Three to six bosons with an exponential well in two dimensions: energy bounds

N bosons move in the two-dimensional continuum at zero total momentum, with H = Σpᵢ²/2m + Σv(rᵢⱼ) and
v(r) = −1.3 exp(−r).
Units are ħ = m = 1. Bound the ground-state energy E for N = 3 to 6, and decide which clusters are stable.

Bounds and ranges are rounded outwards (lower ends down, upper ends up), with pair levels and h's gap to the continuum rounded down, and ⟨h⟩ and its terms up. Percentages come from the printed numbers, and those after ≤ are rounded up.

Pair bounds. E is at least the number of pairs times the lowest level of h = −a∇² + v. Dropping each pair's overall motion gives a = 1/(N − 1); the Hall–Post identity Σ(pᵢ − pⱼ)² = NΣpᵢ² − (Σpᵢ)² drops nothing and gives a = 2/N. From above, exp(−Σrᵢⱼ²/2Ns) gives each pair ⟨h⟩ = a/2s + ⟨v⟩. Percentages are gaps to the best upper bound, relative to its size.

N = 3. With a = 0.5, E ≥ 3 × (−0.2202) = −0.6606 (35%); with a ≈ 0.6667, E ≥ 3 × (−0.1681) = −0.5043 (3.4%, 0.02 s). At s = 1.83, E ≤ 3 × (0.1822 − 0.3307) = −0.4455; a function of Σrᵢⱼ² reaches −0.4801.

N = 4. With a ≈ 0.3333, E ≥ 6 × (−0.2989) = −1.7934 (40%); with a = 0.5, E ≥ 6 × (−0.2202) = −1.3212 (3.5%, 0.01 s). At s = 1.28, E ≤ 6 × (0.1954 − 0.3984) = −1.2180; a function of Σrᵢⱼ² reaches −1.2616.

N = 5. With a = 0.25, E ≥ 10 × (−0.3566) = −3.5660 (40%); with a = 0.4, E ≥ 10 × (−0.2630) = −2.6300 (3.1%, 0.02 s). At s = 0.987, E ≤ 10 × (0.2027 − 0.4502) = −2.4750; a function of Σrᵢⱼ² reaches −2.5265.

N = 6. With a = 0.2, E ≥ 15 × (−0.402) = −6.030 (38%); with a ≈ 0.3333, E ≥ 15 × (−0.299) = −4.485 (2.7%, 0.01 s). At s = 0.809, E ≤ 15 × (0.2061 − 0.4909) = −4.2720; a function of Σrᵢⱼ² reaches −4.3300.

Upper bounds from sums of K Gaussians exp(−Σcᵢⱼrᵢⱼ²), symmetrized as needed:
system | K | E ≤ | gap to the best lower bound | time
N = 3 | 1 | −0.4458 | 12% | 0.01 s
N = 3 | 4 | −0.4874 | 3.5% | 0.1 s
N = 3 | 12 | −0.4876 | 3.4% | 0.4 s
N = 3 | 32 | −0.4876 | 3.4% | 2.8 s
N = 4 | 1 | −1.218 | 8.1% | 0.02 s
N = 4 | 4 | −1.277 | 3.5% | 0.4 s
N = 4 | 10 | −1.277 | 3.5% | 2.1 s
N = 4 | 24 | −1.277 | 3.5% | 10 s
N = 5 | 1 | −2.476 | 6.0% | 0.04 s
N = 5 | 2 | −2.551 | 3.1% | 0.7 s
N = 5 | 6 | −2.552 | 3.1% | 5.0 s
N = 5 | 14 | −2.552 | 3.1% | 27 s
N = 6 | 1 | −4.273 | 4.9% | 0.3 s
N = 6 | 2 | −4.365 | 2.7% | 9.3 s
N = 6 | 4 | −4.366 | 2.7% | 34 s
N = 6 | 7 | −4.366 | 2.7% | 90 s
Temple's inequality is not used, as it needs ⟨H²⟩, which for this potential and these states was not available in closed form.

Uncertified moments, in h's lowest level / in the last trial state:
N | ⟨T⟩ | rms r | R: probability of r < R
3 | 0.5210 / 0.5279 | 2.169 / 2.082 | 0.55: 0.100 / 0.094; 1.5: 0.480 / 0.474; 4.1: 0.950 / 0.963
4 | 1.127 / 1.147 | 1.765 / 1.684 | 0.46: 0.098 / 0.090; 1.3: 0.503 / 0.496; 3.3: 0.950 / 0.966
5 | 1.950 / 1.989 | 1.529 / 1.459 | 0.41: 0.099 / 0.090; 1.1: 0.481 / 0.470; 2.8: 0.947 / 0.965
6 | 2.982 / 3.043 | 1.371 / 1.310 | 0.37: 0.098 / 0.088; 1: 0.483 / 0.472; 2.5: 0.947 / 0.965
Dividing ⟨h⟩'s excess by h's even-parity gap bounds the chance that a pair is outside that level: (−0.16253 + 0.1681)/0.1680 ≤ 3.4% for N = 3, (−0.21283 + 0.2202)/0.2201 ≤ 3.4% for N = 4, (−0.25520 + 0.2630)/0.2629 ≤ 3.0% for N = 5 and (−0.2910 + 0.299)/0.298 ≤ 2.7% for N = 6.

Results. Two particles have energy in [−0.10327, −0.10326]. For N = 3, −0.5043 ≤ E ≤ −0.4876: it is 0.384 to 0.402 below its lowest break-up threshold. For N = 4, −1.3212 ≤ E ≤ −1.277: it is 0.772 to 0.834 below its lowest break-up threshold. For N = 5, −2.6300 ≤ E ≤ −2.552: it is 1.23 to 1.36 below its lowest break-up threshold. For N = 6, −4.485 ≤ E ≤ −4.366: it is 1.73 to 1.94 below its lowest break-up threshold.